Bounds on ground-state correlations in the spinless t–V model on the comb at n = 1/3

Spinless fermions move on an infinite one-dimensional lattice with sites A and B in each cell. Each cell's bonds, with the far end's cell offset in brackets, are of two types:
  α (backbone): A–A(1), with t = 1
  β (teeth): A–B, with t = 2
Coordination numbers are 3 for A, and 1 for B.

  H = Σ_bonds [−t T_ij + V n_i n_j],

with T_ij = c†_i c_j + h.c. and n_i = c†_i c_i. Here V = −0.5. There are n = 1/3 fermions per site, or 2/3 per cell, and e is the ground-state energy per site. What can be proved about ⟨n(A0) n(B0)⟩ and ⟨T(A0,A1)⟩ and about other local means, in any ground state averaged over the translations and point symmetries of H? Sites are named by position, so B1 is site B of cell 1.

Bounds and proved ranges are rounded outwards (lower ends down, upper ends up), and a tiny safety margin can shift even round values. Percentages and ratios come from the printed numbers.

The state's expectation values (moments) have the given density, and obey four more kinds of constraint. Minimizing and maximizing a mean over all symmetric moments that do so is a semidefinite program, whose dual certifies the range.

Positivity: ⟨O†O⟩ ≥ 0 for every O on one bond, and for all linear combinations of the following. Operators are taken from windows: those of radius 0 to 11, counted in bonds, around the sites A0 B0 A1 B1 A2 B2 A3 B3 hold 8, 10, 14, 18, …, 46 and 50 sites. The largest supplies c_i. That of radius 6 supplies n_i; c†_i c_j; c_i c_j; ñ_i c_j. Here a pair i, j is a bond; ñ_i = n_i − ½. Adjoints are included. Positivity is also imposed for all O on the sites A0 B0 A1 B1 A2 B2. These involve 767 moments and give e ≥ −0.87119.

Energy: a ground state lies below every trial state. Uncorrelated sites, filled at random, have energy −1/18. A Hartree–Fock state with about equal densities on equivalent sites gives e ≤ −0.86900. Matrix-product states of bond dimension 16, 40 and 100 give e ≤ −0.86986, −0.86994 and −0.86995. So the moments' energy is held below −0.86995.

Stationarity: ⟨[H, O]⟩ = 0 for every number-conserving O. A search among O of low degree gave 24 independent equations with no new moments, raising the bound to −0.87114. Examples follow.
O = n_k c†_i c_j − h.c., with i = A2, j = A1, k = B2, gives after merging equivalent terms
  2⟨n(A1) n(B1)⟩ − 2⟨n(A1) n(B2)⟩ − 2⟨n(A1) T(B1,A2)⟩ − 0.5⟨n(B1) T(A1,A2)⟩ + 2⟨n(B1) T(A1,B2)⟩ + ⟨n(B2) T(A0,A2)⟩ − ⟨n(B2) T(A1,A3)⟩ + 0.5⟨n(B1) n(B2) T(A1,A2)⟩ + 0.5⟨n(A0) n(B2) T(A1,A2)⟩ − 0.5⟨n(A1) n(B2) T(A2,A3)⟩ = 0.
From the best trial state's unrounded means these terms are about 0.01, −0.17, 0.06, −0.01, 0.04, 0.03, 0.05, 0.0006, 0.002 and −0.01, which cancel to two decimals. Without stationarity, the moments found at the lowest and highest ⟨n(A0) n(B0)⟩ make it −0.03 and 0.04.
O = c†_i c_j − h.c., with i = B0, j = A0, gives after merging equivalent terms
  −4⟨n(A0)⟩ + 4⟨n(B0)⟩ + 2⟨T(B0,A1)⟩ + ⟨n(A1) T(A0,B0)⟩ = 0.
From the best trial state's unrounded means these terms are about −1.69, 0.98, 0.49 and 0.22, which cancel to two decimals.

Stability: the state is a ground state of H − μN for some chemical potential μ, so ⟨O†[H − μN, O]⟩ ≥ 0. This is imposed for linear combinations of one-site operators from the window of radius 6. Since μ is unknown, they have to conserve N. For Hermitian O it is the sum rule ⟨[O, [H, O]]⟩ ≥ 0:
  O = n(A0) gives 2⟨T(A0,B0)⟩ + 2⟨T(A0,A1)⟩ ≥ 0.

The table has the proved ranges as constraints are added, and then as some are weakened again.
constraints | ⟨n(A0) n(B0)⟩ | ⟨T(A0,A1)⟩ | seconds
single bonds and energy | 0.0000 to 0.1052 | 0.3060 to 1.0000 | <0.1
positivity and energy | 0.0028 to 0.0106 | 0.3903 to 0.4351 | 7
+ stationarity | 0.0051 to 0.0070 | 0.4087 to 0.4145 | 6
+ stability | 0.0051 to 0.0070 | 0.4087 to 0.4145 | 6
no energy ceiling | 0.0000 to 0.3334 | −0.0001 to 0.5626 | 4
no energy ceiling and no stability | 0.0000 to 0.3334 | −0.5580 to 0.5626 | 6
For ⟨T(A0,A1)⟩, stationarity narrows the range by 87%. With no ceiling it is 97 times as wide, and there stability cuts 50% of the range.

With all constraints, the proved ranges are these, beside uncertified values.
mean | bonds apart | proved range | best trial state | mean field
⟨n(B0)⟩ | 0 | 0.2436 to 0.2457 | 0.2453 | 0.2462
⟨n(A0)⟩ | 0 | 0.4210 to 0.4231 | 0.4214 | 0.4205
⟨T(A0,A1)⟩ | 1 | 0.4087 to 0.4145 | 0.4128 | 0.4145
⟨T(A0,B0)⟩ | 1 | 0.6247 to 0.6274 | 0.6267 | 0.6270
⟨T(A0,B1)⟩ | 2 | 0.2401 to 0.2457 | 0.2438 | 0.2442
⟨T(A0,A2)⟩ | 2 | −0.099 to −0.084 | −0.092 | −0.090
⟨T(B0,B1)⟩ | 3 | 0.1325 to 0.1424 | 0.1375 | 0.1369
⟨T(A0,B2)⟩ | 3 | −0.157 to −0.141 | −0.152 | −0.153
⟨T(A0,A3)⟩ | 3 | −0.031 to −0.009 | −0.020 | −0.021
⟨n(A0) n(B0)⟩ | 1 | 0.0051 to 0.0070 | 0.0060 | 0.0052
⟨n(A0) n(A1)⟩ | 1 | 0.138 to 0.150 | 0.141 | 0.134
⟨n(A0) n(A2)⟩ | 2 | 0.148 to 0.198 | 0.173 | 0.175
⟨n(A0) n(B1)⟩ | 2 | 0.0839 to 0.0925 | 0.0866 | 0.0886
⟨n(B0) n(B1)⟩ | 3 | 0.052 to 0.063 | 0.056 | 0.056
⟨n(A0) n(A3)⟩ | 3 | 0.135 to 0.222 | 0.177 | 0.177
⟨n(A0) n(B2)⟩ | 3 | 0.079 to 0.114 | 0.097 | 0.098

The ranges prove, for instance, ⟨n(A0)⟩ > ⟨n(B0)⟩, ⟨T(A0,B0)⟩ > ⟨T(A0,A1)⟩, ⟨n(A0) n(A1)⟩ > ⟨n(A0) n(B0)⟩ and ⟨n(A0) n(A2)⟩ > ⟨n(A0) n(B1)⟩. They exclude the mean-field value of ⟨n(B0)⟩, ⟨n(A0)⟩ and ⟨n(A0) n(A1)⟩. The energy itself is known to 0.15% of the 0.81439 gained over the uncorrelated sites: −0.87114 ≤ e ≤ −0.86995.